When does a Dirac level dive? Critical couplings of the softened and screened field (2 + r)/(2(r + 0.3)(1 + r))

In the continuum in three dimensions (ħ = c = 1, unit mass), the radial Dirac equations are G′ + κG/r = (1 + E − V)F and F′ − κF/r = (1 − E + V)G. Here V = −ζf, with f = (2 + r)/(2(r + 0.3)(1 + r)). For κ = −1, 1 and −2, bound the ζ at which the lowest level reaches the lower continuum, E = −1. Errors are relative to that ζ.

Bounds are rounded outwards (lower ones down, upper ones up). Errors come from the printed numbers.

At E = −1, eliminating F leaves the form ∫[(G′ + κG/r)²/(ζf) + (2 − ζf)G²] dr, which is positive until the level dives. Completing the square with any y(r) gives ζ ≥ inf L, where L = (2 + y′ − 2κy/r)/((1 + y²)f). Setting the form to zero for a trial G, with averages in G², gives ζ ≤ (1 + √(1 + PK))/P, with P = ⟨f⟩ and K = ⟨(G′/G + κ/r)²/f⟩. From a simple start, and with coefficients from convex optimization, each step adds the term that does best and can be rounded and proved in interval arithmetic, with near ties going to the shorter formula. A few of the others, picked by rank, are compared with it, using unrounded and uncertified optima. The tables give L at a few radii, the lower bound's error, and the time to round and prove it. Errors are measured from the middle of a validated node count's interval.

Take κ = −1.
1. With y = 0.7, L = (2 + 1.4/r)/(1.49f) ≥ 3, tightest at r ≈ 0.36.
2. Adding r/(1 + r) removes 95% of the error. That gain would be 99% as large with ln(1 + 5r) and 58% with r/(0.01 + r²). With y = 0.09 + 2.105r/(1 + r), y′ + 2y/r = 0.18/r + 2.105(3 + 2r)/(1 + r)² and L ≥ 3.59, tightest at r ≈ 0.16 and 0.70.
3. Adding r/(1 + r²) removes 45% of the error. That gain would be 93% as large with √r and 21% with r/√(1 + r²). With y = 0.09 + 2.5r/(1 + r) − 0.313r/(1 + r²), y′ + 2y/r = 0.18/r + 2.5(3 + 2r)/(1 + r)² − 0.313(3 + r²)/(1 + r²)² and L ≥ 3.603, tightest at r ≈ 0.21 and 0.94.
4. Adding 1/(0.1 + r) removes 79% of the error. That gain would be 97% as large with ln(1 + 20r) and 67% with ln(1 + r). With y = 0.139 + 2.54r/(1 + r) − 0.4242r/(1 + r²) − 0.01384/(0.1 + r), y′ + 2y/r = 0.278/r + 2.54(3 + 2r)/(1 + r)² − 0.4242(3 + r²)/(1 + r²)² − 0.2768(1 + 5r)/(r(1 + 10r)²) and L ≥ 3.6157, tightest at r ≈ 0.12, 0.43 and 1.2.
A node count gives 3.61900 < ζ < 3.61901.
step | L(0.07) | L(0.2) | L(0.42) | L(0.81) | L(2) | error | time
1 | 5.65 | 3.29 | 3.02 | 3.58 | 6.25 | 17% | 10 ms
2 | 3.762 | 3.594 | 3.607 | 3.594 | 3.981 | 0.80% | 80 ms
3 | 3.810 | 3.603 | 3.609 | 3.605 | 3.719 | 0.44% | 0.2 s
4 | 3.6228 | 3.6187 | 3.6158 | 3.6202 | 3.6803 | 0.091% | 0.6 s
G = r e^(−2.8r) has P ≈ 1.16221 and K = ⟨2.8²/f⟩ ≈ 8.07924, so ζ ≤ 3.634 (0.41%).

Take κ = 1.
1. With y = −0.7, L = (2 + 1.4/r)/(1.49f) ≥ 3, tightest at r ≈ 0.36.
2. Adding 1/√r removes 93% of the error. That gain would be 95% as large with 1/(0.2 + r). With y = 1.1 − 1.082/√r, y′ − 2y/r = −2.2/r + 2.705/r^(3/2) and L ≥ 4.216, tightest at r ≈ 0.16 and 0.69.
3. Adding 1/(0.1 + r) removes 66% of the error. That gain would be 94% as large with r e^(−2r). With y = 2 − 2.57/√r + 0.732/(0.1 + r), y′ − 2y/r = −4/r + 6.425/r^(3/2) − 14.64(1 + 15r)/(r(1 + 10r)²) and L ≥ 4.275, tightest at r ≈ 0.27 and 0.98.
A node count gives 4.30477 < ζ < 4.30478.
step | L(0.06) | L(0.19) | L(0.39) | L(0.76) | L(2) | error | time
1 | 6.30 | 3.35 | 3.01 | 3.49 | 6.25 | 30% | 10 ms
2 | 4.611 | 4.223 | 4.279 | 4.226 | 5.759 | 2.1% | 70 ms
3 | 4.339 | 4.296 | 4.293 | 4.292 | 4.727 | 0.69% | 0.1 s
G = r² e^(−3.9r) has P ≈ 0.961790 and K = ⟨(3/r − 3.9)²/f⟩ ≈ 9.54542, so ζ ≤ 4.358 (1.2%). G = r³ e^(−8.6√r) has P ≈ 0.927647 and K = ⟨(4/r − 4.3/√r)²/f⟩ ≈ 8.59449, so ζ ≤ 4.3071 (0.054%).

Take κ = −2.
1. With y = 0.8, L = (2 + 3.2/r)/(1.64f) ≥ 4.91, tightest at r ≈ 0.50.
2. Adding 1/(1 + r) removes 96% of the error. That gain would be 99% as large with e^(−r). With y = 2.05 − 1.957/(1 + r), y′ + 4y/r = 8.2/r − 1.957(4 + 3r)/(r(1 + r)²) and L ≥ 5.442, tightest at r ≈ 0.71.
3. Adding r/(1 + r²) removes 63% of the error. That gain would be 86% as large with √r. With y = 2.37 − 2.274/(1 + r) − 0.2585r/(1 + r²), y′ + 4y/r = 9.48/r − 2.274(4 + 3r)/(r(1 + r)²) − 0.2585(5 + 3r²)/(1 + r²)² and L ≥ 5.4567, tightest at r ≈ 0.32 and 0.97.
A node count gives 5.46516 < ζ < 5.46517.
step | L(0.1) | L(0.31) | L(0.54) | L(0.92) | L(2) | error | time
1 | 8.69 | 5.20 | 4.92 | 5.36 | 7.57 | 10% | 10 ms
2 | 5.643 | 5.451 | 5.449 | 5.455 | 5.856 | 0.42% | 80 ms
3 | 5.726 | 5.4568 | 5.4600 | 5.4570 | 5.583 | 0.15% | 0.2 s
G = r² e^(−4r) has P ≈ 0.979979 and K = ⟨4²/f⟩ ≈ 18.5454, so ζ ≤ 5.489 (0.44%). G = r³ e^(−8.8√r) has P ≈ 0.959640 and K = ⟨(1/r − 4.4/√r)²/f⟩ ≈ 17.7660, so ζ ≤ 5.4692 (0.074%).

The local and trial bounds alone prove that κ = −1 dives before κ = 1, and prove that κ = 1 dives before κ = −2.